Two-electron density-matrix bounds for quartet CuC, (11e, 8o)

The bond length is set to 1.78 Å. H is the Coulomb Hamiltonian of 11 electrons in the 8 natural orbitals of a ⁴A₂ CASSCF/cc-pVDZ solution, with 12 inner orbitals (7 a₁, 1 a₂, 2 b₁, 2 b₂) kept full. This finite model is defined by its integrals in double precision, and its lower bounds say nothing about the continuum.

Orbitals (C2v labels; main atomic weights):
1 (b₁), 2 (b₂): Cu 3dπ
3 (a₁): σ on C; C 2s 84%, Cu 4s 9%
4 (a₁): Cu 3dσ
5 (b₁), 6 (b₂): C 2pπ
7 (a₁): σ; C 2p 75%, Cu 4s 13%
8 (a₁): σ*; Cu 4s 52%, C 2p 14%, non-valence 25%

The determinant Φ with occupations |22221110⟩ and unpaired spins up lies at −1676.6738 hartree. E is H's lowest quartet eigenvalue, in millihartree (mEh) from there, and −E will be called the correlation energy. How closely does each positivity condition bound E, and what does it forbid?

Energy bounds are rounded outwards (lower ones down, upper ones up). The gaps and percentages that follow come from the printed numbers, and are rounded down where marked ≥.

⟨H⟩ is linear in the one- and two-electron density matrices (the moments), so its minimum under conditions that every state obeys is a lower bound, here certified in interval arithmetic. The minimizing moments are called the optimum. With annihilators a, occupations n = a†a and their total N, ⟨B†B⟩ ≥ 0 for any linear combination B of monomials aa (D), a†a† (Q) or a†a (G). For aaa (T1) or a†aa (T2), the three-electron terms cancel in ⟨B†B + BB†⟩ ≥ 0. With S_z = S = 3/2, the sum rules are ⟨X(N↑ − 7)⟩ = ⟨X(N↓ − 4)⟩ = ⟨XS₊⟩ = 0 for X = 1 or a†a. They fix 21 ↑↑, 28 ↑↓ and 6 ↓↓ electron pairs, and 0, 4 and 6 hole pairs. The 876 distinct moments fill blocks of these sizes.
operators | A₁ | A₂ | B₁ | B₂
D, Q, ΔS_z = 0 | 24 | 8 | 16 | 16
D, Q, ΔS_z = ±1 | 8 | 4 | 8 | 8
G, ΔS_z = 0 | 48 | 16 | 32 | 32
G, ΔS_z = ±1 | 24 | 8 | 16 | 16
T1, ΔS_z = ±1/2 | 64 | 48 | 56 | 56
T1, ΔS_z = ±3/2 | 12 | 16 | 14 | 14
T2, ΔS_z = ±1/2 | 224 | 144 | 184 | 184
T2, ΔS_z = ±3/2 | 64 | 48 | 56 | 56

H couples Φ by V = 144 mEh to a function with occupations |22201112⟩ that lies Δ = 1378 above it, so those two alone reach about Δ/2 − √(V² + Δ²/4) = −15. Full CI (144 ⁴A₂ functions) gives a state Ψ with the leading weights |22221110⟩ 0.976, |22201112⟩ 0.010, |22211111⟩ 0.0035, |12212111⟩ 0.0022, |21211211⟩ 0.0022, |22021112⟩ 0.00085 and occupations 1.996, 1.996, 1.994, 1.970, 1.004, 1.004, 1.001, 0.036. Ψ proves E ≤ −29.2505 and is numerically exact, so a lower bound's gap to that is its own slack. Among cheaper upper bounds, CISD (59 functions) gives −27.42, CISDT (116 functions) gives −29.2325 and CISDTQ (142 functions) gives −29.2502, with excitations counted by orbital occupations.

In the ladder, Pauli caps each spin orbital at one electron. An eigenvalue is the least value of a condition's mean square over B with coefficients of norm 1, and the last column has those below −10⁻⁵ of the next two conditions, at each optimum.
conditions | E ≥ | gap | gap over −E | seconds | eigenvalues
D | −14330 | 14300.7495 | 48891% | 0.8 | Q −4.5, G −26
D+Pauli | −10062 | 10032.7495 | 34299% | 0.8 | Q −1.0, G −8.1
DQ | −169.7 | 140.4495 | 480% | 0.8 | G −0.92, T1 −0.35
DG | −35.98 | 6.7295 | 23% | 1.3 | Q −0.014, T1 −0.011
DQG | −30.287 | 1.0365 | 3.5% | 1.1 | T1 −0.0012, T2 −0.0025
DQG+T1 | −29.616 | 0.3655 | 1.2% | 1.7 | T2 −0.00083
DQG+T2 | −29.2533 | 0.0028 | 0.0096% | 12 | –
DQG+T1+T2 | −29.2532 | 0.0027 | 0.0092% | 13 | –

D alone lets orbital 4 [Cu 3dσ] hold 4.54 electrons, and Pauli closes 30% of the D gap.

The D+Pauli optimum violates Q, for example on orbitals 2 [Cu 3dπ] and 4 [Cu 3dσ]. For B = a†₂↑a†₄↑, B†B = (1−n₂↑)(1−n₄↑) = 1 − n₂↑ − n₄↑ + n₂↑n₄↑ has the rounded mean 0.000 in Ψ, but −0.908 in that optimum. In all, Q closes 99% of the D+Pauli gap. Imposing this inequality alone gives E ≥ −9947, or 1.2% of the gain from Q. All of Q on these 2 orbitals gives E ≥ −9638, or 4.3% of that gain.

The DQ optimum violates G, for example on orbitals 3 [σ on C], 4 [Cu 3dσ], 7 [σ] and 8 [σ*]. Take B₁ = a†₇↓a₄↓ and B₂ = a†₃↓a₈↓.
rounded mean of | Ψ | DQ
B₁†B₁ = n₄↓(1−n₇↓) = n₄↓ − n₄↓n₇↓ | 0.982 | 0.587
B₂†B₂ = (1−n₃↓)n₈↓ = n₈↓ − n₃↓n₈↓ | 0.002 | 0.027
B₁†B₂ = a†₄↓a₇↓a†₃↓a₈↓ = −a†₃↓a†₄↓a₈↓a₇↓ | −0.023 | −0.256
In the last column the cross term's size exceeds the Cauchy–Schwarz limit √(0.587×0.027) = 0.126. For B = B₁ + 2B₂, ⟨B†B⟩ = 0.587 + 4×0.027 − 4×0.256 = −0.329, against 0.898 in Ψ. In all, G closes 99.3% of the DQ gap. Imposing this 2×2 block alone gives E ≥ −168.3, or 1.0% of the gain from G. All of G on these 4 orbitals gives E ≥ −126.9, or 31% of that gain.

The DG optimum violates Q, for example on orbitals 3 [σ on C] and 8 [σ*]. For B = a†₃↓a†₈↑, B†B = (1−n₃↓)(1−n₈↑) = 1 − n₃↓ − n₈↑ + n₃↓n₈↑ has the mean 0.002 in Ψ, but −0.004 in that optimum. In all, Q closes 85% of the DG gap. Imposing this inequality alone gives E ≥ −35.81, or 3.0% of the gain from Q. All of Q on these 2 orbitals gives E ≥ −34.93, or 18% of that gain.

The DQG optimum violates T1, for example on orbitals 3 [σ on C], 4 [Cu 3dσ] and 8 [σ*]. For B = a₈↓a₄↓a₃↓ (braces are anticommutators), {B†, B} = n₃↓n₄↓n₈↓ + (1−n₃↓)(1−n₄↓)(1−n₈↓) = 1 − n₃↓ − n₄↓ − n₈↓ + n₃↓n₄↓ + n₃↓n₈↓ + n₄↓n₈↓ has the rounded mean 0.0000 in Ψ, but −0.0005 in that optimum. In all, T1 closes 65% of the DQG gap. Imposing this inequality alone gives E ≥ −30.269, or 2.7% of the gain from T1. All of T1 on these 3 orbitals gives E ≥ −30.264, or 3.4% of that gain.

The DQG optimum violates T2, for example on orbitals 3 [σ on C], 4 [Cu 3dσ], 7 [σ] and 8 [σ*]. Take B₁ = a†₃↑a₈↓a₄↓ and B₂ = a†₃↑a₇↓a₃↓.
rounded mean of | Ψ | DQG
{B₁†, B₁} = (1−n₃↑)n₄↓n₈↓ + n₃↑(1−n₄↓)(1−n₈↓) = n₃↑ − n₃↑n₄↓ − n₃↑n₈↓ + n₄↓n₈↓ | 0.00275 | 0.00265
{B₂†, B₂} = (1−n₃↑)n₃↓n₇↓ + n₃↑(1−n₃↓)(1−n₇↓) | 0.00108 | 0.00045
{B₁†, B₂} = [(1−n₃↑) + n₃↑]a†₄↓a†₈↓a₇↓a₃↓ = a†₄↓a†₈↓a₇↓a₃↓ | −0.00134 | −0.00145
In the last column the cross term's size exceeds the Cauchy–Schwarz limit √(0.00265×0.00045) = 0.00109. For B = B₁ + 2B₂, ⟨B†B + BB†⟩ = 0.00265 + 4×0.00045 − 4×0.00145 = −0.00135, against 0.00171 in Ψ. In all, T2 closes 99.7% of the DQG gap. Imposing this 2×2 block alone gives E ≥ −30.278, or 0.9% of the gain from T2. All of T2 on these 4 orbitals gives E ≥ −29.958, or 32% of that gain.

The DQG+T1 optimum violates T2, for example on orbitals 2 [Cu 3dπ] and 5, 6 [C 2pπ]. Take B₁ = a†₅↓a₆↓a₂↓ and B₂ = a†₅↑a₆↑a₂↓.
rounded mean of | Ψ | DQG+T1
{B₁†, B₁} = n₂↓(1−n₅↓)n₆↓ + (1−n₂↓)n₅↓(1−n₆↓) = n₅↓ − n₂↓n₅↓ + n₂↓n₆↓ − n₅↓n₆↓ | 0.00018 | 0.00020
{B₂†, B₂} = n₂↓(1−n₅↑)n₆↑ + (1−n₂↓)n₅↑(1−n₆↑) | 0.00018 | 0.00015
{B₁†, B₂} = −[n₂↓ + (1−n₂↓)]a†₅↑a†₆↓a₆↑a₅↓ = −a†₅↑a†₆↓a₆↑a₅↓ | −0.00017 | −0.00022
In the last column the cross term's size exceeds the Cauchy–Schwarz limit √(0.00020×0.00015) = 0.00017. For B = B₁ + B₂, ⟨B†B + BB†⟩ = 0.00020 + 0.00015 − 2×0.00022 = −0.00009, against 0.00002 in Ψ. In all, T2 closes 99.3% of the DQG+T1 gap. Imposing this 2×2 block alone gains next to nothing. All of T2 on these 3 orbitals gains next to nothing.

The optima's moments, here and above, are uncertified. In this selection, n with no arrow counts both spins, and S is an orbital's spin.
rounded mean of | Ψ | DQG+T1+T2 | DQG+T1 | DQG | DQ
n₁, n₂ | 1.996 | 1.996 | 1.995 | 1.995 | 1.666
n₃ | 1.994 | 1.994 | 1.994 | 1.993 | 1.768
n₄ | 1.970 | 1.970 | 1.969 | 1.969 | 1.712
n₅, n₆ | 1.004 | 1.004 | 1.004 | 1.005 | 1.254
n₇ | 1.001 | 1.001 | 1.001 | 1.002 | 1.173
n₈ | 0.036 | 0.036 | 0.037 | 0.038 | 0.506
a†₈↑a†₈↓a₄↓a₄↑ | −0.100 | −0.100 | −0.100 | −0.100 | −0.093
a†₈↑a†₈↓a₃↓a₃↑ | −0.029 | −0.029 | −0.030 | −0.035 | −0.101
a†₈↑a†₈↓a₁↓a₁↑ | −0.005 | −0.005 | −0.005 | −0.004 | 0.004
S₅·S₆ | 0.248 | 0.248 | 0.248 | 0.248 | 0.126
S₅·S₇ | 0.247 | 0.247 | 0.247 | 0.247 | 0.104

So −29.2532 ≤ E ≤ −29.2505. CISD provably holds at least 27.42/30.287 ≥ 90.5% of the correlation energy by DQG, and 27.42/29.2532 ≥ 93.7% by DQG+T1+T2.